Cutting an 11-site piece of the triangular lattice into fragments: lower bounds in the Hubbard model

The sites, with one orbital each, lie on a triangular grid:

   1
 2   3   4   5       6
   7       8   9  10  11

The 15 nearest-neighbour bonds are 1–2–3–4–5, 8–9–10–11, 1–3, 2–7, 3–7, 4–8, 5–8, 5–9, 6–10 and 6–11. The Hamiltonian is H = −Σ tᵢⱼhᵢⱼ + U Σ nᵢ↑nᵢ↓, where hᵢⱼ = Σσ (c†ᵢσ cⱼσ + h.c.) hops along a bond. The hopping tᵢⱼ is −2 on 6–10 and 10–11, and −1 on the other bonds, with U = 3.

We bound E₀, the lowest energy of this finite lattice model with 11 electrons, using interacting pieces of at most five sites.

Bounds are rounded outwards (lower ones down, upper ones up), unless marked “about”. Gaps and percentages come from the printed numbers.

From above, the best determinant found gives −9.226 and a Lanczos vector of spin 1/2 over 213,444 determinants gives E₀ ≤ −9.938, with a hopping energy of −14.4. For a lower bound, put xᵢ = nᵢ − 1 and qᵢ = xᵢ²/2. Since Σxᵢ = 0, the on-site terms equal 3Σqᵢ, and any multiple μΣxᵢ can be subtracted. If H is cut into pieces, E₀ is at least the sum of their lowest eigenvalues, each taken over all electron numbers N and spins S (Anderson's bound).

Start with the bonds. Each term is shared equally among those of the 15 pieces that contain it. Here μ = 0. Like pieces share a row.

piece | how many | N, S | energy ≥
h₁₂ + (3/2)q₁ + q₂ | 2 | 2, 0 | −1.4704
h₁₃ + (3/2)q₁ + (3/4)q₃ | 2 | 2, 0 | −1.5151
h₂₃ + q₂ + (3/4)q₃ | 2 | 2, 0 | −1.6098
h₄₅ + q₄ + q₅ | 6 | 2, 0 | −1.5616
2h₆,₁₀ + (3/2)q₆ + q₁₀ | 2 | 2, 0 | −3.4236
h₆,₁₁ + (3/2)(q₆ + q₁₁) | 1 | 2, 0 | −1.3861

So E₀ ≥ −2×1.4704 − 2×1.5151 − 2×1.6098 − 6×1.5616 − 2×3.4236 − 1.3861 = −26.7935. The pieces' ground states disagree: ⟨q₆⟩ is 0.162 in {6, 11} but 0.211 in {6, 10} (the symmetry-averaged trial state has 0.127). Moving a little of a term to the piece where it contributes the higher energy raises the sum.

The next table tunes the shares, then adds a free-electron piece that spans the whole graph (its minimum is −Σ|one-electron levels|), and then lets overlapping pieces trade terms Sᵢ·Sⱼ, xᵢxⱼ and longer hops that cancel in the sum. Each entry has its own tuned μ. A piece that lies inside a larger one is dropped.

pieces | how many | sites in each | equal | tuned | free piece | trades | gap/hopping energy | seconds
bonds | 15 | 2 | −26.80 | −26.74 | −14.85 | −14.85 | 34% | 0.8
stars (a site and its neighbours) | 5 | 4–5 | −11.54 | −10.56 | −10.56 | −10.45 | 3.6% | 1.9
connected triples | 18 | 3 | −16.70 | −13.61 | −12.40 | −12.29 | 16% | 2.4
connected sets of four | 22 | 4 | −17.47 | −10.82 | −10.81 | −10.61 | 4.7% | 5.5

For the stars, the three steps remove 61%, 0% and 7% of the equal shares' gap. Without the free piece, the tuned bonds do worse than simply dropping U, which gives about −17.01.

Here is a whole certificate on the stars, with the shares from the column “tuned” rounded. Here μ = −0.55. One piece is left with no terms. A piece's slack is its mean in the trial state less its bound.

piece | copies | N, S | energy ≥ | slack
h₁₂ + h₁₃ + h₂₃ + h₂₇ + h₃₇ + 0.45h₃₄ + 3(q₁ + q₂ + q₇) + 2.55q₃ + 0.1q₄ + 0.55(x₁ + x₂ + x₇) + 0.6x₃ − 0.15x₄ | 1 | 4, 0 | −2.862 | 0.108
0.55h₃₄ + 0.35(h₄₅ + h₄₈) + 0.05h₅₈ + 0.45q₃ + 2.55q₄ + 0.05(q₅ + q₈) − 0.05x₃ + 0.6x₄ | 1 | 5, 1/2 | −0.975 | 0.230
0.65(h₄₅ + h₄₈) + 0.95h₅₈ + h₅₉ + h₈₉ + 0.35q₄ + 2.95(q₅ + q₈) + 2.6q₉ + 0.1x₄ + 0.55(x₅ + x₈) + 0.5x₉ | 1 | 4, 0 | −2.239 | 0.186
2(h₆,₁₀ + h₁₀,₁₁) + h₆,₁₁ + h₉,₁₀ + 3(q₆ + q₁₀ + q₁₁) + 0.4q₉ + 0.55(x₆ + x₁₀ + x₁₁) + 0.05x₉ | 1 | 4, 1 | −4.524 | 0.138

So E₀ ≥ −2.862 − 0.975 − 2.239 − 4.524 = −10.600. The slacks add up to 0.662, which is this certificate's gap, and 35% of that lies in the piece on {3, 4, 5, 8}. The best entry in the table of all the cuts gives −10.45 ≤ E₀ ≤ −9.938.